Raising a lower bound a few operators at a time: 6 electrons in 5 orbitals of methyl hypochlorite with its O–Cl bond stretched to 2.75 Å

Methyl hypochlorite (CH₃ClO, SMILES COCl), with its O–Cl bond stretched from 1.71 to 2.75 Å. Bond lengths in Å: C–O 1.40. We keep 6 electrons in 5 localized RHF/6-31G* orbitals, and freeze the other 28. Filled in the mean field: 1 = σ(C–O), 2 = σ(O–Cl), 3 = p(O). Empty: 4 = σ*(O–Cl), 5 = σ*(C–O).

Let a_p and b_p remove an up and a down electron from orbital p, and E_pq = a_p†a_q + b_p†b_q. Then H = Σ h_pq E_pq + ½ Σ (pq|rs) (E_pq E_rs − δ_qr E_ps) is defined by these rounded integrals, with h_pq = h_qp and (pq|rs) = (qp|rs) = (rs|pq). Any others are set to zero. That can drop small repulsion integrals, apart from their mean field, which we add to h. With that and the rounding, this H is only a model of the active space. Energies are in millihartree.
h11 = −3896, h22 = −2232, h33 = −3433, h44 = −2700, h55 = −2402, h12 = −16, h14 = −13, h15 = 556, h24 = −842, h25 = 10, h45 = 10
(11|11) = 860, (11|22) = 351, (11|33) = 672, (11|44) = 497, (11|55) = 690, (22|22) = 402, (22|33) = 375, (22|44) = 406, (22|55) = 302, (33|33) = 801, (33|44) = 535, (33|55) = 545, (44|44) = 497, (44|55) = 419, (55|55) = 648
(12|12) = 19, (13|13) = 63, (14|14) = 32, (15|15) = 173, (23|23) = 13, (24|24) = 185, (25|25) = 8, (34|34) = 25, (35|35) = 25, (45|45) = 19
(11|12) = −5, (11|14) = −2, (11|15) = −114, (11|24) = 211, (11|25) = −8, (11|45) = 8, (22|12) = 9, (22|14) = 8, (22|15) = −64, (22|25) = 2, (33|15) = −177, (33|24) = 231, (33|45) = 10, (44|12) = 5, (44|14) = 3, (44|15) = −116, (44|24) = 115, (44|45) = 5, (55|12) = −7, (55|14) = −3, (55|15) = −19, (55|24) = 164, (55|25) = −9, (55|45) = 7
(12|14) = 24, (12|15) = −5, (12|25) = −9, (12|45) = −16, (13|35) = −32, (14|25) = −13, (14|45) = −22, (15|24) = −71, (15|25) = −4, (15|45) = −3, (23|34) = 18, (24|25) = −2, (24|45) = 4, (25|45) = 11

E₀ is the lowest energy of this finite-basis H for 6 electrons with total spin 0. ⟨H⟩ is linear in the moments γ_pq = ⟨E_pq⟩ and Γ(pq|rs) = ⟨E_pq E_rs⟩ − δ_qr γ_ps, the spin-free one- and two-electron reduced density matrices (RDMs). As H is real, we can take the state to be real, with γ_pq = γ_qp and Γ(pq|rs) = Γ(rs|pq) = Γ(qp|sr). Minimizing ⟨H⟩ over all values of the moments that meet a chosen set of necessary conditions is a semidefinite program, and gives a lower bound (the variational 2-RDM method, or bootstrap).

Our operators are the excitations E_pq, the triplet excitations M_pq = √6 b_p†a_q, the singlet pairs S_pq = b_q a_p + b_p a_q, the triplet pairs T_pq = √6 a_q a_p, the hole pairs S† and T†, and c_p = √2 a_p and c†. The square roots only clear fractions. Averaging a state over all directions of its spin leaves γ and Γ unchanged, so we always do so, for trial states too. Then γ and Γ determine the averages of our operators' products. Normal ordering gives
⟨E_pq†E_rs⟩ = δ_pr γ_qs + Γ(qp|rs)
⟨M_pq†M_rs⟩ = 3δ_pr γ_qs − Γ(qp|rs) − 2Γ(qs|rp)
⟨S_pq†S_rs⟩ = Γ(pr|qs) + Γ(ps|qr)
⟨T_pq†T_rs⟩ = Γ(pr|qs) − Γ(ps|qr)
For holes, add 2δ_pq w_rs + 2δ_rs w_pq − δ_ps w_rq − δ_rq w_ps to each Γ(pq|rs), where w = δ − γ.

The N-representability conditions that we impose are:
- Sum rules, two for the number of electrons and one for the total spin: Σ γ_pp = 6, Σ_r Γ(pq|rr) = 5γ_pq and Σ_r Γ(pr|rq) = −γ_pq.
- Box bounds: 0 ≤ γ_pp ≤ 2, 0 ≤ Γ(pp|qq) ≤ 4, and any other γ is within ±1 and Γ within ±2.
- ⟨A†A⟩ ≥ 0 for each single operator A above.
- The square O†O has ⟨O†O⟩ ≥ 0 for every real combination O of the operators in a chosen basis, so that their moment matrix ⟨A†B⟩ is positive semidefinite. It has a block for each type of operator, and the constant 1 counts as type E. Complete blocks give the P (S, T), Q (S†, T†) and G (E, M) conditions.

This H is small enough to diagonalize, so we do that first. To make a trial state, we take the main kets of the exact lowest state, and optimize and round their amplitudes. This trial state, which we don't normalize, gives an upper bound. In its kets, pq creates the singlet pair a_p†b_q† + a_q†b_p†, and pp creates a_p†b_p†.
ψ = 50|11 22 33⟩ − 26|11 33 44⟩ + 8|11 24 33⟩ − 4|22 33 55⟩ − 2|12 33 45⟩ + 2|33 44 55⟩ + |11 33 45⟩ + |15 22 33⟩ − |15 33 44⟩ − |24 33 55⟩
Its energy is U ≈ −11772.154, and its correlation energy, counted from its first ket, is 115. The orbitals hold 1.98, 1.55, 2.00, 0.45 and 0.02 electrons. By the gap we mean U minus the lower bound, and by a gain or loss a rise or fall of the lower bound. We also solve with complete blocks beforehand, and use that bound and E₀ to judge our progress and decide when to stop.

We start with the operators that come nearest to annihilating ψ, those whose ⟨A†A⟩ in ψ is under 0.7 times its average over all states with this number and spin:
Block E: all but the constant, E11, E22, E33, E41, E42, E43, E51, E52 and E53
Block M: all but M21, M23, M24, M41, M42, M43, M51, M52, M53 and M54
Block S: all but S11, S12, S13, S22, S23 and S33
Block S†: all but S22†, S25†, S44†, S45† and S55†
Block T: T15, T24, T25, T35, T45
Block T†: all but T25† and T45†
Block c: c4, c5
Block c†: c1†, c2†, c3†
The bound is then −13349.

At each step we look for single operators or small groups that would rule out the current minimizer, and shortlist them, mainly by cheap estimates that use ψ. We try each candidate by solving again, and keep the one that raises the bound most per operator. Those that we show or work through are picked afterwards: the winner, and a sample that favours large gains and violations. Choices are made before rounding, and ties or very near ties are broken arbitrarily. Gains, losses and computed bounds follow from the rounded gaps, so a very small gain or loss shows as zero. Moments, matrix entries, weights and other diagnostics are each rounded from unrounded values, so they can disagree in the last digits, or show as zero when small. Numbers are computed in floating point unless they are called proved. Proved bounds are rounded outwards, and the windows between them come from the printed numbers, as do percentages. By the minimizer we mean the optimal moments, taken near their analytic centre if they aren't unique.

The dual solution is a certificate: it writes ⟨H⟩ as the bound plus nonnegative terms, such as weighted squares. A term's slack is its value in ψ, so the slacks add up to the gap and show where the bound, or ψ, falls short. In a tight certificate, an operator's square can therefore have a large weight only if the operator nearly annihilates ψ. A certificate's split into squares isn't unique, so squares that we quote in different places can come from different splits. In tables, O combines the new operators, and perhaps some already in the basis, so that its square has a negative average at the minimizer.

Step 1. The gap is 1577. We try 43 candidates, and show 6.
Slack in each block or other part of the certificate, leaving out any that rounds to zero: box bounds 1126, single operators 391, E 26, M 6, S 8, S† 18, T† 2.
Terms with most slack, taking at most one from each block: 173(2 + Γ(15|15)) has 318; 142(2 − Γ(15|24)) has 277; the square of S44† with weight 85 has 255.
The off-diagonal moments that lower the minimizer's energy most, relative to ψ, are γ15 = −0.69 (0.05 in ψ; coefficient 1112 in ⟨H⟩, counting every term with this moment), Γ(24|33) = −0.66 (0.23 in ψ; coefficient 462 in ⟨H⟩), Γ(15|15) = −2 (−0.16 in ψ; coefficient 173 in ⟨H⟩) and Γ(15|24) = 2 (0.05 in ψ; coefficient −142 in ⟨H⟩).
add | O | ⟨O†O⟩ | in ψ | gain
E42 | E42 − 0.7 E15 − 0.7 E25 | −5.3 | 1.5 | 614
M42 | M25 + 0.9 M42 | −10 | 3.5 | 91
M51 | M25 + 0.6 M51 | −5.1 | 2.2 | 301
M52 | M52 + 0.9 M14 − 0.9 M25 | −18 | 4.3 | 222
S11 | S55 + 0.7 S11 | −3.6 | 1.5 | 323
S45† | S12† − S45† | −7.6 | 1.3 | 106
We keep E42, which moves an electron from σ(O–Cl) to σ*(O–Cl). To see why E24 and E42 go together, note that E24|11 33 44⟩ = E42|11 22 33⟩. These kets have amplitudes −26 and 50 in ψ, so they cancel in E24 + 0.52 E42. Its square averages to 0.10 in ψ, against 0.49 for E24 alone. The new certificate has E42 in the square of E24 + 0.95 E42 − 0.77 E15 + 0.33 E44 + …, with weight 97, and its cross terms with E42 supply all of the coefficient 185 of Γ(24|24) in ⟨H⟩.

Step 2. The gap is 963. We try 38 candidates, and show 13.
Slack by part: box bounds 675, single operators 217, E 46, M 6, S 3, S† 14, T† 2.
(a) The minimizer has γ24 = 0.76 (0.12 in ψ; coefficient −1684 in ⟨H⟩), Γ(24|42) = −0.98 (0.04 in ψ; coefficient 185 in ⟨H⟩), Γ(24|44) = −0.73 (−0.13 in ψ; coefficient 230 in ⟨H⟩), γ44 = 1.56 and Γ(44|44) = 1.12. For O = E24 + 0.7 E44 − 1.1,
⟨O†O⟩ = [γ44 + Γ(24|42)] + 0.49[γ44 + Γ(44|44)] + 1.21 + 1.4Γ(24|44) − 2.2γ24 − 1.54γ44 = 0.58 + 1.31 + 1.21 − 1.02 − 1.67 − 2.40 = −1.99, against 1.0 in ψ.
Adding the constant gains 103.
(b) The minimizer has Γ(35|35) = −2 (0.00 in ψ; coefficient 25 in ⟨H⟩) and Γ(15|15) = −2 (−0.16 in ψ; coefficient 173 in ⟨H⟩). For A = S11†, B = S33† and C = S55†,
⟨A†A⟩ = 4 − 4γ11 + 2Γ(11|11) = 0
⟨A†B⟩ = 2Γ(13|13) = 0, ⟨B†B⟩ = 4 − 4γ33 + 2Γ(33|33) = 0
⟨A†C⟩ = 2Γ(15|15) = −4, ⟨B†C⟩ = 2Γ(35|35) = −4, ⟨C†C⟩ = 4 − 4γ55 + 2Γ(55|55) = 3.81
So O = A + B + C has ⟨O†O⟩ = −12, against 3.3 in ψ.
Adding S55† would constrain Γ(15|15), Γ(35|35) and Γ(15|25), whose box-bound terms have slack 318 + 50 + 16 = 384. It gains 371.
(c) The minimizer has Γ(22|24) = 2 (0.24 in ψ; coefficient 0 in ⟨H⟩), Γ(22|44) = 1.95 (0.04 in ψ), γ22 = 1.41 and Γ(22|22) = 0.82. For O = M22 + M42,
⟨O†O⟩ = [3γ22 − 3Γ(22|22)] + [3γ22 − 2Γ(22|44) − Γ(24|42)] − 6Γ(22|24) = 1.77 + 1.31 − 12.00 = −8.92, against 3.2 in ψ.
Adding M42 would constrain Γ(22|24) and Γ(14|25), whose box-bound terms have slack 108 + 50 = 158. It gains 155.
Gains from other candidates: E11 → 101; E41 → 138; E51 → 303; M51 → 309; M52 → 65; M53 → 50; S11 → 323; S11, S22 and S33 → 543; S22† → 262; S45† → 50.
We keep S55†, which puts a singlet pair into σ*(C–O).

Step 3. The gap is 592. We try 36 candidates, and show 9.
Slack by part: box bounds 337, single operators 175, E 50, M 6, S 3, S† 20, T† 1.
Terms with most slack: 61(2 − Γ(22|24)) has 108; the square of S44† with weight 22 has 66; 32(2 + Γ(14|14)) has 64.
The minimizer has Γ(22|24) = 2 (0.24 in ψ; coefficient 0 in ⟨H⟩), Γ(22|44) = 1.99 (0.04 in ψ), γ22 = 1.43, Γ(22|22) = 0.86 and Γ(24|42) = −1.00. For O = M22 + M42,
⟨O†O⟩ = [3γ22 − 3Γ(22|22)] + [3γ22 − 2Γ(22|44) − Γ(24|42)] − 6Γ(22|24) = 1.71 + 1.31 − 12.00 = −8.98, against 3.2 in ψ.
Adding M42 would constrain Γ(22|24) and Γ(14|25), whose box-bound terms have slack 108 + 50 = 158. It gains 156.
Other candidates:
add | O | ⟨O†O⟩ | in ψ | gain
E11 | E24 − 0.8 E11 + 0.8 E44 | −2.7 | 1.9 | 104
E41 | E25 − 0.9 E41 | −3.2 | 1.1 | 143
M23 | M23 − 0.8 M32 | −5.1 | 1.4 | 16
M52 | M25 − 0.7 M52 | −6.4 | 2.3 | 54
S33 | S33 + 0.8 S44 | −5.0 | 4.5 | 51
S22† | S22† + 0.7 S33† + 0.5 S55† | −6.6 | 1.8 | 277
S44† | S33† + S44† | −8.0 | 3.0 | 225
T23, T34 | T23 + 0.9 T34 | −1.5 | 5.1 | 20
We keep S22†, which puts a singlet pair into σ(O–Cl). The new certificate has S22† in the square of S22† − 0.78 S24† + 0.08 S12† + 0.04 S33† + …, with weight 75, and its cross terms with S22† supply all of the coefficient 13 of Γ(23|23) in ⟨H⟩.

Step 4. The gap is 315. We try 32 candidates, and show 9.
Terms with most slack: 32(2 + Γ(14|14)) has 64; 26(2 − Γ(14|25)) has 50; 25(2 + Γ(34|34)) has 50.
The minimizer has Γ(15|22) = −0.90 (0.06 in ψ; coefficient −128 in ⟨H⟩), Γ(22|44) = 1.93 (0.04 in ψ), Γ(15|44) = 0.42 (0.04 in ψ; coefficient −232 in ⟨H⟩), γ22 = 1.45, γ44 = 1.49, γ55 = 0.11, Γ(15|51) = −0.03, Γ(22|22) = 0.91 and Γ(44|44) = 0.98. For O = E15 + 0.6 E22 − 0.5 E44,
⟨O†O⟩ = [γ55 + Γ(15|51)] + 0.36[γ22 + Γ(22|22)] + 0.25[γ44 + Γ(44|44)] + 1.2Γ(15|22) − Γ(15|44) − 0.6Γ(22|44) = 0.08 + 0.85 + 0.62 − 1.08 − 0.42 − 1.16 = −1.11, against 1.3 in ψ.
Adding E22 gains 33.
Other candidates:
add | O | ⟨O†O⟩ | in ψ | gain
E41 | E14 + 0.9 E41 | −3.1 | 1.2 | 108
E52 | E14 − 0.7 E52 | −2.0 | 0.66 | 47
M41 | M14 − 0.9 M41 | −9.3 | 3.7 | 115
M43 | M43 − 0.9 M34 | −10 | 4.6 | 50
M53 | M13 + 0.2 M53 | −0.16 | 0.23 | 5
S12 | S45 − 0.7 S12 | −2.0 | 0.60 | 59
S44† | S33† + S44† | −8.0 | 3.0 | 170
S45† | S12† − 0.9 S45† | −3.2 | 1.0 | 68
We keep S44†, which puts a singlet pair into σ*(O–Cl). Note that S22†|11 33 44⟩ = S44†|11 22 33⟩. These kets have amplitudes −26 and 50 in ψ, so they cancel in S22† + 0.52 S44†. Its square averages to 0.0029 in ψ, against 0.82 for S22† alone. The new certificate has S44† in the square of S22† + 0.61 S44† + 0.27 S11† − 0.25 S15† + …, with weight 49, and its cross terms with S44† supply 119 of the coefficient 185 of Γ(24|24) in ⟨H⟩.

Step 5. The gap is 144.6. We try 30 candidates, and show 11.
Terms with most slack: 26(2 − Γ(14|25)) has 50; the square of E15 − 0.87 E42 − 0.52 E24 + 0.26 E44 + … with weight 59 has 40.
(a) The minimizer has Γ(14|25) = 2 (0.07 in ψ; coefficient −26 in ⟨H⟩). For A = S12† and B = S45†,
⟨A†A⟩ = 2 − γ11 − γ22 + Γ(11|22) + Γ(12|21) = 0.00
⟨A†B⟩ = Γ(14|25) + Γ(15|24) = 2.17, ⟨B†B⟩ = 2 − γ44 − γ55 + Γ(44|55) + Γ(45|54) = 0.58
So O = A − 0.9B has ⟨O†O⟩ = −3.4, against 1.0 in ψ.
Adding S45† gains 72.3.
(b) The minimizer has Γ(14|25) = 2 (0.07 in ψ; coefficient −26 in ⟨H⟩), Γ(22|44) = 1.85 (0.04 in ψ), γ22 = 1.45, γ55 = 0.14, Γ(11|55) = 0.07, Γ(15|24) = 0.17, Γ(15|51) = −0.04 and Γ(24|42) = −0.94. For O = M15 + 0.9 M42,
⟨O†O⟩ = [3γ55 − 2Γ(11|55) − Γ(15|51)] + 0.81[3γ22 − 2Γ(22|44) − Γ(24|42)] − 1.8[2Γ(14|25) + Γ(15|24)] = 0.32 + 1.29 − 7.51 = −5.90, against 3.4 in ψ.
Adding M42 gains 48.2.
(c) The minimizer has Γ(14|25) = 2 (0.07 in ψ; coefficient −26 in ⟨H⟩) and γ44 = 1.45 (0.45 in ψ). For A = T12†, B = T45† and C = T25†,
⟨A†A⟩ = 6 − 3γ11 − 3γ22 + Γ(11|22) − Γ(12|21) = 0.10
⟨A†B⟩ = Γ(14|25) − Γ(15|24) = 1.83, ⟨B†B⟩ = 6 − 3γ44 − 3γ55 + Γ(44|55) − Γ(45|54) = 1.55
⟨A†C⟩ = 3γ15 + Γ(12|25) − Γ(15|22) = 1.18, ⟨B†C⟩ = −3γ24 + Γ(24|55) − Γ(25|54) = −1.39, ⟨C†C⟩ = 6 − 3γ22 − 3γ55 + Γ(22|55) − Γ(25|52) = 1.44
So O = A − 0.8B − 0.6C has ⟨O†O⟩ = −4.1, against 3.0 in ψ.
Adding T25† and T45† gains 86.3, and separately they gain 37.4 and 39.8.
Gains from other candidates: E11 → 21.6; E41 → 57.1; M41 → 66.0; M52 → 64.2; S11 → 2.6; S12 → 62.1; T25† → 37.4; T45† → 39.8.
We keep S45†, which puts a singlet pair into σ*(O–Cl) and σ*(C–O). The new certificate has S45† in the square of S14† + 0.37 S12† − 0.29 S45† + 0.22 S22† + …, with weight 122, and its cross terms with S45† supply all of the coefficient −26 of Γ(14|25) in ⟨H⟩.

If a square averages to −v at the minimizer, forcing it up to zero should raise the bound by about kv²/2, where k is its stiffness. A new operator often gains more than that, since it allows other squares too. One extra solve gives the stiffness of every square: 1/k = gᵀ(∇²Φ)⁻¹g, where g is the gradient of that average with respect to the independent moments, and Φ = −μ Σ log det is the interior-point solver's barrier, summed over the blocks and scalar inequalities, at the central path's point with μ = gap/200. These estimates can be a poor guide, so we leave them out at steps where box bounds account for much of the gap, and out of a step's table, or its set of worked examples, if that has an estimate far above the gap.

Step 6. The gap is 72.3. We try 30 candidates, and show 8.
(a) The minimizer has Γ(22|44) = 1.81 (0.04 in ψ), Γ(15|22) = −0.58 (0.06 in ψ; coefficient −128 in ⟨H⟩), Γ(15|44) = 0.42 (0.04 in ψ; coefficient −232 in ⟨H⟩), γ22 = 1.45, γ44 = 1.44, γ55 = 0.12, Γ(15|51) = −0.01, Γ(22|22) = 0.94 and Γ(44|44) = 0.96. For O = E15 + 0.5 E22 − 0.5 E44,
⟨O†O⟩ = [γ55 + Γ(15|51)] + 0.25[γ22 + Γ(22|22)] + 0.25[γ44 + Γ(44|44)] + Γ(15|22) − Γ(15|44) − 0.5Γ(22|44) = 0.11 + 0.60 + 0.60 − 0.58 − 0.42 − 0.91 = −0.60, against 1.0 in ψ.
Adding E22 would give the enlarged matrix the lowest eigenvalue −0.58, whose eigenvector's square has stiffness 170, which suggests a gain of 29. It gains 34.0.
(b) The minimizer has Γ(15|22) = −0.58 (0.06 in ψ; coefficient −128 in ⟨H⟩) and γ15 = 0.16 (0.05 in ψ; coefficient 1112 in ⟨H⟩). For A = T12† and B = T25†,
⟨A†A⟩ = 6 − 3γ11 − 3γ22 + Γ(11|22) − Γ(12|21) = 0.15
⟨A†B⟩ = 3γ15 + Γ(12|25) − Γ(15|22) = 1.14, ⟨B†B⟩ = 6 − 3γ22 − 3γ55 + Γ(22|55) − Γ(25|52) = 1.44
So O = A − 0.6B has ⟨O†O⟩ = −0.70, against 0.44 in ψ.
Adding T25† would give eigenvalue −0.54 and stiffness 170, so we expect 25. It gains 27.7.
Gains from other candidates: E22 and E33 → 51.2; M21 → 30.5; M42 → 5.3; S13 → 6.0; S25† → 31.7; T13 → 2.2.
We keep E22, which counts the electrons in σ(O–Cl). The new certificate has E22 in the square of E15 − 0.49 E24 − 0.38 E42 + 0.15 E22 + 0.07 E14 + …, with weight 154, and its cross terms with E22 supply 3.5 of the coefficient 16 of Γ(14|22) in ⟨H⟩.

Step 7. The gap is 38.3. We try 27 candidates, and show 8.
Terms with most slack: the square of S11† + 0.74 S15† + 0.23 S55† + 0.2 S33† + … with weight 174 has 12; the square of E15 − 0.43 E24 − 0.36 E42 + 0.15 E22 + … with weight 157 has 10.
add | lowest eigenvector of the enlarged matrix | eigenvalue −v | eigenvector's square in ψ | k | kv²/2 | gain
1 | 0.6 E15 + 0.3 E22 − 0.2 E45 − 0.6 + … | −0.12 | 0.025 | 3300 | 24 | 18.9
E11 | 0.6 E15 + 0.4 E22 − 0.4 E11 − 0.2 E55 + … | −0.19 | 0.051 | 930 | 17 | 19.3
E33 | 0.7 E15 − 0.5 E33 + 0.4 E22 − 0.2 E45 + … | −0.31 | 0.13 | 250 | 12 | 17.2
E41 | 0.9 E45 + 0.3 E25 − 0.3 E21 − 0.2 E41 + … | −0.031 | 0.045 | 2800 | 1.3 | 2.1
M21 | 0.9 M25 − 0.4 M21 − 0.09 M15 + 0.05 M55 + … | −0.29 | 0.19 | 150 | 6.3 | 7.6
M54 | 0.9 M45 + 0.2 M25 − 0.2 M55 − 0.09 M54 + … | −0.010 | 0.033 | 1500 | 0.1 | 0.2
S25† | 0.8 S12† + 0.5 S25† − 0.4 S24† − 0.2 S11† + … | −0.15 | 0.080 | 550 | 6.2 | 10.7
T25† | 0.8 T12† + 0.4 T24† − 0.4 T25† + 0.2 T14† + … | −0.15 | 0.14 | 540 | 6.1 | 7.7
We keep E11, which counts the electrons in σ(C–O). The sum E11 + E55 counts the electrons in σ(C–O) and σ*(C–O) together, and that number fluctuates much less than its parts: its variance is 0.00060 in ψ, against 0.032 for E11 alone. The new certificate has E11 in the square of E15 + 0.41 E22 − 0.37 E24 − 0.36 E11 − 0.29 E42 − 0.27 E55 + …, with weight 147, and its cross terms with E11 supply 70 of the coefficient 422 of Γ(11|24) in ⟨H⟩.

Step 8. The gap is 18.97. We try 26 candidates, and show 13.
Terms with most slack: the square of E15 − 0.34 E24 + 0.31 E22 − 0.28 E42 + … with weight 202 has 5.6; the square of S11† + 0.31 S33† + 0.24 S15† + 0.16 S55† + … with weight 239 has 5.1; the square of M11 + 0.25 M15 + 0.2 M55 − 0.08 M45 + … with weight 114 has 1.9.
(a) The minimizer has Γ(22|22) = 1.585 (1.50 in ψ), Γ(15|15) = −0.258 (−0.16 in ψ; coefficient 173 in ⟨H⟩), Γ(15|22) = 0.029 (0.063 in ψ; coefficient −128 in ⟨H⟩), γ11 = 1.96, γ22 = 1.617, γ55 = 0.035, Γ(11|55) = 0.009, Γ(12|25) = −0.056 and Γ(15|51) = 0.002. For O = M15 − 0.5 M22 − 0.1 M51,
⟨O†O⟩ = [3γ55 − 2Γ(11|55) − Γ(15|51)] + 0.25[3γ22 − 3Γ(22|22)] + 0.01[3γ11 − 2Γ(11|55) − Γ(15|51)] + 0.9[2Γ(12|25) + Γ(15|22)] + 0.6Γ(15|15) = 0.085 + 0.024 + 0.059 − 0.075 − 0.155 = −0.062, against 0.014 in ψ.
Adding M51 would give eigenvalue −0.067 and stiffness 540, so we expect 1.2. It gains 2.33.
(b) The minimizer has γ22 = 1.62 (1.55 in ψ). For A = T24† and B = T25†,
⟨A†A⟩ = 6 − 3γ22 − 3γ44 + Γ(22|44) − Γ(24|42) = 0.0032
⟨A†B⟩ = −3γ45 + Γ(22|45) − Γ(24|52) = 0.100, ⟨B†B⟩ = 6 − 3γ22 − 3γ55 + Γ(22|55) − Γ(25|52) = 1.11
So O = A − 0.1B has ⟨O†O⟩ = −0.0057, against 0.013 in ψ.
Adding T25† would give eigenvalue −0.0087 and stiffness 1000, so we expect 0.04. It gains 0.17.
(c) The minimizer has Γ(15|24) = 0.203 (0.05 in ψ; coefficient −142 in ⟨H⟩), Γ(15|42) = −0.10 and Γ(24|42) = 0.01. For O = E15 − 0.1 E42 + 0.1 E51,
⟨O†O⟩ = [γ55 + Γ(15|51)] + 0.01[γ22 + Γ(24|42)] + 0.01[γ11 + Γ(15|51)] − 0.2Γ(15|24) + 0.2Γ(15|15) − 0.02Γ(15|42) = 0.0370 + 0.0163 + 0.0196 − 0.0406 − 0.0516 + 0.0020 = −0.0173, against 0.012 in ψ.
Adding E51 would give eigenvalue −0.038 and stiffness 4400, so we expect 3.2. It gains 8.36.
Gains from other candidates: the constant → 0.25; E33 → 0.25; E52 → 0.07; M42 → 1.14; M52 → 0.01; S11 → 1.01; S11 and S22 → 1.19; S22 → 0.06; S25† → 1.59; T14 → 0.02.
We keep E51, which moves an electron from σ(C–O) to σ*(C–O). Note that E15|22 33 55⟩ = E51|11 22 33⟩. These kets have amplitudes −4 and 50 in ψ, so they cancel in E15 + 0.08 E51. Its square averages to 0.0050 in ψ, against 0.018 for E15 alone. The new certificate has E51 in the square of E15 − 0.19 E24 + 0.18 E22 + 0.11 E51 + …, with weight 343, and its cross terms with E51 supply 74 of the coefficient 173 of Γ(15|15) in ⟨H⟩.

Step 9. The gap is 10.61. We try 25 candidates.
Slack by part: E 2.9, M 1.4, S 0.9, S† 5.0, T† 0.4.
Terms with most slack: the square of S11† + 0.69 S33† + 0.3 S15† − 0.22 S14† + … with weight 96 has 2.4; the square of E15 − 0.21 E24 − 0.19 E45 + 0.19 E22 + … with weight 280 has 1.4.
Off the diagonal, the energy is lowered most by Γ(15|33) = 0.125 (0.100 in ψ; coefficient −354 in ⟨H⟩), Γ(15|15) = −0.20 (−0.16 in ψ; coefficient 173 in ⟨H⟩), Γ(15|24) = 0.10 (0.05 in ψ; coefficient −142 in ⟨H⟩) and Γ(24|42) = 0.009 (0.036 in ψ; coefficient 185 in ⟨H⟩).
As a check, we then solve for each operator not yet in block E, with these gains: the constant → 1.16; E33 → 1.16; E41 → 0.64; E43 → 0.00; E52 → 0.27; E53 → 0.25.
And for each not yet in block M: M21 → 0.01; M23 → 0.00; M24 → 0.24; M41 → 0.01; M42 → 0.58; M43 → 0.00; M51 → 1.29; M52 → 0.00; M53 → 0.12; M54 → 0.17.
And for each not yet in block S: S11 → 0.89; S12 → 0.01; S13 → 0.00; S22 → 0.17; S23 → 0.00; S33 → 0.37.
And for each not yet in block S†: S25† → 1.37.
And for each not yet in block T: T12 → 0.00; T13 → 0.00; T14 → 0.11; T23 → 0.00; T34 → 0.00.
And for each not yet in block T†: T25† → 0.21; T45† → 0.01.
The best of these is also the best of our candidates. We keep S25†, which puts a singlet pair into σ(O–Cl) and σ*(C–O).

Step 10. The gap is 9.24. We try 26 candidates, and show 8.
add | eigenvector | −v | in ψ | k | kv²/2 | gain
1 | 0.5 E55 + 0.5 E15 + 0.4 E11 − 0.6 + … | −0.0023 | 0.0015 | 75000 | 0.20 | 0.96
E33 | 0.6 E15 + 0.5 E55 + 0.4 E11 − 0.3 E33 + … | −0.0057 | 0.0017 | 22000 | 0.36 | 0.96
M51 | 0.9 M15 + 0.3 M44 − 0.2 M11 − 0.1 M51 + … | −0.025 | 0.0063 | 810 | 0.25 | 0.86
S11 | S55 + 0.2 S15 + 0.2 S24 + 0.09 S11 + … | −0.015 | 0.0032 | 3300 | 0.37 | 0.76
S11, S22 | 0.8 S55 + 0.5 S44 + 0.3 S22 − 0.2 S24 + … | −0.052 | 0.0023 | 150 | 0.20 | 0.92
S22 | 0.7 S55 + 0.6 S44 + 0.3 S22 − 0.3 S24 + … | −0.028 | 0.011 | 150 | 0.06 | 0.12
T14 | T15 − 0.1 T25 + 0.08 T14 + … | −0.0054 | 0.010 | 3900 | 0.06 | 0.10
T25† | T24† + 0.2 T14† − 0.1 T15† − 0.09 T25† + … | −0.0063 | 0.011 | 3700 | 0.07 | 0.31
We keep the constant.

Step 11. The gap is 8.28. We try 24 candidates, and show 12.
(a) The minimizer has Γ(25|54) = −0.004 (0.002 in ψ; coefficient 22 in ⟨H⟩) and γ15 = 0.065 (0.050 in ψ; coefficient 1112 in ⟨H⟩). For A = E25, B = E45, C = E21 and D = E41,
⟨A†A⟩ = γ55 + Γ(25|52) = 0.0066
⟨A†B⟩ = Γ(25|54) = −0.0038, ⟨B†B⟩ = γ55 + Γ(45|54) = 0.0215
⟨A†C⟩ = γ15 + Γ(12|25) = −0.0009, ⟨B†C⟩ = Γ(12|45) = 0.069, ⟨C†C⟩ = γ11 + Γ(12|21) = 0.424
⟨A†D⟩ = Γ(14|25) = 0.074, ⟨B†D⟩ = γ15 + Γ(14|45) = 0.065, ⟨C†D⟩ = Γ(12|41) = −0.114, ⟨D†D⟩ = γ11 + Γ(14|41) = 1.54
So O = A + 0.8B − 0.2C − 0.1D has ⟨O†O⟩ = −0.0048, against 0.010 in ψ.
Adding E41 would give eigenvalue −0.0080 and stiffness 20000, so we expect 0.64. It gains 0.61.
(b) The minimizer has Γ(22|22) = 1.534 (1.504 in ψ). For A = M22, B = M55 and C = M24,
⟨A†A⟩ = 3γ22 − 3Γ(22|22) = 0.107
⟨A†B⟩ = −Γ(22|55) − 2Γ(25|52) = 0.0155, ⟨B†B⟩ = 3γ55 − 3Γ(55|55) = 0.024
⟨A†C⟩ = 3γ24 − 3Γ(22|24) = −0.351, ⟨B†C⟩ = −Γ(24|55) − 2Γ(25|54) = 0.005, ⟨C†C⟩ = 3γ44 − 2Γ(22|44) − Γ(24|42) = 1.18
So O = A − 0.6B + 0.3C has ⟨O†O⟩ = −0.0092, against 0.023 in ψ.
Adding M24 would give eigenvalue −0.010 and stiffness 380, so we expect 0.02. It gains 0.12.
Gains from other candidates: E52 → 0.08; E53 → 0.19; M24, M42 and M51 → 1.82; M51 → 0.36; M54 → 0.18; S11 → 0.23; S11, S22 and S33 → 0.92; S22 → 0.15; T25† → 0.22; T45† → 0.03.
We keep E41, which moves an electron from σ(C–O) to σ*(O–Cl). Note that E25|12 33 45⟩ = −E41|11 22 33⟩. These kets have amplitudes −2 and 50 in ψ, so they cancel in E25 − 0.04 E41. Its square averages to 0.0036 in ψ, against 0.0066 for E25 alone.

Step 12. The gap is 7.67. We try 24 candidates, and show 9.
Slack by part: E 1.9, M 1.7, S 0.3, S† 3.7, T† 0.1.
Terms with most slack: the square of S11† + 0.9 S33† − 0.34 S14† − 0.22 S12† + … with weight 67 has 1.8; the square of M11 + 0.56 M55 + 0.22 M15 + 0.1 M44 + … with weight 90 has 1.6; the square of E15 + 0.28 E55 − 0.23 E45 − 0.6 + … with weight 339 has 0.9.
Off the diagonal, the energy is lowered most by Γ(15|33) = 0.120 (0.100 in ψ; coefficient −354 in ⟨H⟩), Γ(15|24) = 0.09 (0.05 in ψ; coefficient −142 in ⟨H⟩) and Γ(15|15) = −0.190 (−0.160 in ψ; coefficient 173 in ⟨H⟩).
add | eigenvector | −v | in ψ | k | kv²/2 | gain
E53 | E35 − 0.1 E31 + 0.1 E34 + 0.05 E53 + … | −0.0049 | 0.0055 | 15000 | 0.18 | 0.25
M24, M42, M51 | 0.8 M15 − 0.5 M24 + 0.3 M42 − 0.1 M22 + … | −0.043 | 0.0043 | 140 | 0.13 | 1.68
M24, M51 | 0.7 M15 − 0.5 M22 + 0.3 M44 + 0.3 M55 + … | −0.028 | 0.0028 | 270 | 0.11 | 0.67
M51 | M15 − 0.2 M22 + 0.1 M44 − 0.1 M51 + … | −0.017 | 0.0029 | 1100 | 0.16 | 0.38
M54 | 0.7 M11 − 0.4 M22 + 0.3 M55 + 0.06 M54 + … | −0.0026 | 0.027 | 12000 | 0.04 | 0.13
S11 | 0.9 S55 + 0.4 S24 + 0.2 S44 + 0.09 S11 + … | −0.015 | 0.0020 | 1200 | 0.14 | 0.20
S11, S22 | 0.8 S55 + 0.6 S44 + 0.3 S22 + 0.08 S11 + … | −0.049 | 0.0014 | 110 | 0.13 | 0.32
S22 | 0.7 S44 + 0.6 S55 + 0.3 S22 + 0.2 S15 + … | −0.030 | 0.010 | 110 | 0.05 | 0.08
T25† | T24† − 0.2 T15† + 0.1 T14† − 0.08 T25† + … | −0.0051 | 0.010 | 6100 | 0.08 | 0.08
We keep M24, M42 and M51. Note that M15|22 33 55⟩ = −M51|11 22 33⟩. These kets have amplitudes −4 and 50 in ψ, so they cancel in M15 − 0.08 M51. Its square averages to 0.0077 in ψ, against 0.047 for M15 alone. The new certificate has M51 in the square of M15 − 0.37 M11 − 0.27 M55 − 0.09 M51 + …, with weight 121, and its cross terms with M51 supply 66 of the coefficient 173 of Γ(15|15) in ⟨H⟩.

Step 13. The gap is 5.99. We try 17 candidates, and show 8.
(a) The minimizer has Γ(12|21) = −1.559 (−1.527 in ψ; coefficient 19 in ⟨H⟩). For A = E12, B = E54, C = E21 and D = E52,
⟨A†A⟩ = γ22 + Γ(12|21) = 0.01359
⟨A†B⟩ = Γ(12|45) = 0.0636, ⟨B†B⟩ = γ44 + Γ(45|54) = 0.431
⟨A†C⟩ = Γ(12|12) = 0.0308, ⟨B†C⟩ = Γ(12|54) = 0.001, ⟨C†C⟩ = γ11 + Γ(12|21) = 0.42
⟨A†D⟩ = Γ(12|25) = −0.0470, ⟨B†D⟩ = γ24 + Γ(25|54) = 0.113, ⟨C†D⟩ = Γ(12|52) = 0.002, ⟨D†D⟩ = γ22 + Γ(25|52) = 1.56
So O = A − 0.16B − 0.07C + 0.04D has ⟨O†O⟩ = −0.00068, against 0.010 in ψ.
Adding E52 would give eigenvalue −0.0014 and stiffness 11000, so we expect 0.01. It gains 0.02.
(b) The minimizer has Γ(35|35) = −0.105 (0.00 in ψ; coefficient 25 in ⟨H⟩), γ33 = 1.99, γ55 = 0.0237 and Γ(35|53) = −0.0228. For O = E35 + 0.05 E53,
⟨O†O⟩ = [γ55 + Γ(35|53)] + 0.0025[γ33 + Γ(35|53)] + 0.1Γ(35|35) = 0.0009 + 0.0049 − 0.0105 = −0.0047, against 0.0050 in ψ.
Adding E53 would give eigenvalue −0.0047 and stiffness 16000, so we expect 0.18. It gains 0.28.
Gains from other candidates: M53 → 0.09; S11 → 0.15; S11 and S22 → 0.40; S22 → 0.18; T25† → 0.03; T45† → 0.05.
We keep E53, which moves an electron from p(O) to σ*(C–O). The new certificate has E53 in the square of E35 + 0.09 E31 − 0.07 E13 + 0.04 E53 + …, with weight 94, and its cross terms with E53 supply 7.1 of the coefficient 25 of Γ(35|35) in ⟨H⟩.

With 15 operators added, the bound is −11777.86 and the gap is 5.71. We stop here, because little is left to gain in this way.

To judge what completing one block would gain, we can add up kv²/2 over the negative eigenvectors that it would have at the last minimizer:
block | lowest eigenvalue | Σ kv²/2 | gain
E | −0.00040 | <0.01 | 0.01
M | −0.0045 | 0.11 | 0.24
S | −0.065 | 0.28 | 0.59
T | 0.0006 | 0 | 0.00
T† | −0.0028 | 0.03 | 0.06
Completing every block, which gives all of P, Q and G, would leave a gap of 4.78. Adding the T1 and T2 conditions as well, ⟨O†O + OO†⟩ ≥ 0 for every cubic O, would leave 1.906.

To see which of the first 12 choices still matter, we take each out of the final basis in turn:
operators | gain when added | loss if removed now
E42 | 614 | 53.2
S55† | 371 | 18.01
S22† | 277 | 29.1
S44† | 170 | 60.4
S45† | 72.3 | 0.83
E22 | 34.0 | 13.53
E11 | 19.3 | 1.60
E51 | 8.36 | 7.80
S25† | 1.37 | 0.20
1 | 0.96 | 0.77
E41 | 0.61 | 0.51
M24, M42, M51 | 1.68 | 1.71

Call an orbital full if it holds over 1.5 electrons in ψ, empty if under 0.5, and otherwise half-full. This is what the bound loses when a whole class of operators is taken out of the basis, leaving aside the constant and any linear operators:
block | takes electrons from | puts them into | operators | loss
E | full | full | 8 | 38.1
E | empty | full | 6 | 238.9
E | full | empty | 4 | 169.9
E | empty | empty | 4 | 8.46
M | full | full | 7 | 0.49
M | empty | full | 6 | 1.50
M | full | empty | 2 | 1.53
M | empty | empty | 3 | 0.20
S | empty, full | – | 6 | 0.35
S | empty, empty | – | 3 | 0.35
S† | – | full, full | 6 | 96.0
S† | – | empty, full | 6 | 22.25
S† | – | empty, empty | 3 | 78.5
T | empty, full | – | 4 | 0.00
T | empty, empty | – | 1 | 0.00
T† | – | full, full | 3 | 0.06
T† | – | empty, full | 5 | 0.08

The sum-of-squares certificate for the conditions that we chose, rounded to rational numbers and verified in exact arithmetic, proves E₀ ≥ −11777.87. These are some of its main squares:
weight | operator | slack
447 | E15 + 0.2 E55 + 0.18 E22 − 0.57 + … | 0.7
132 | E55 + 0.96 E11 − 0.27 E12 − 1.43 + … | 0.3
121 | M15 − 0.23 M11 − 0.22 M55 − 0.11 M22 + … | 0.3
98 | S24† − 0.59 S22† − 0.23 S15† − 0.15 S44† + … | 0.1
55 | S22† + 0.51 S44† − 0.23 S15† − 0.07 S14† + … | 0.2
16 | M55 − 0.94 M22 + 0.69 M44 − 0.34 M42 + … | 0.4
Since E15 puts an electron into the nearly full σ(C–O), it nearly annihilates ψ, and its square averages to only 0.018 there.

With the trial state, we have proved −11777.87 ≤ E₀ ≤ −11772.15, a window of 5.72, or 5.0% of ψ's correlation energy. Our earlier diagonalization gave E₀ ≈ −11774.04, so the lower bound is off by 3.83 and the upper by 1.89.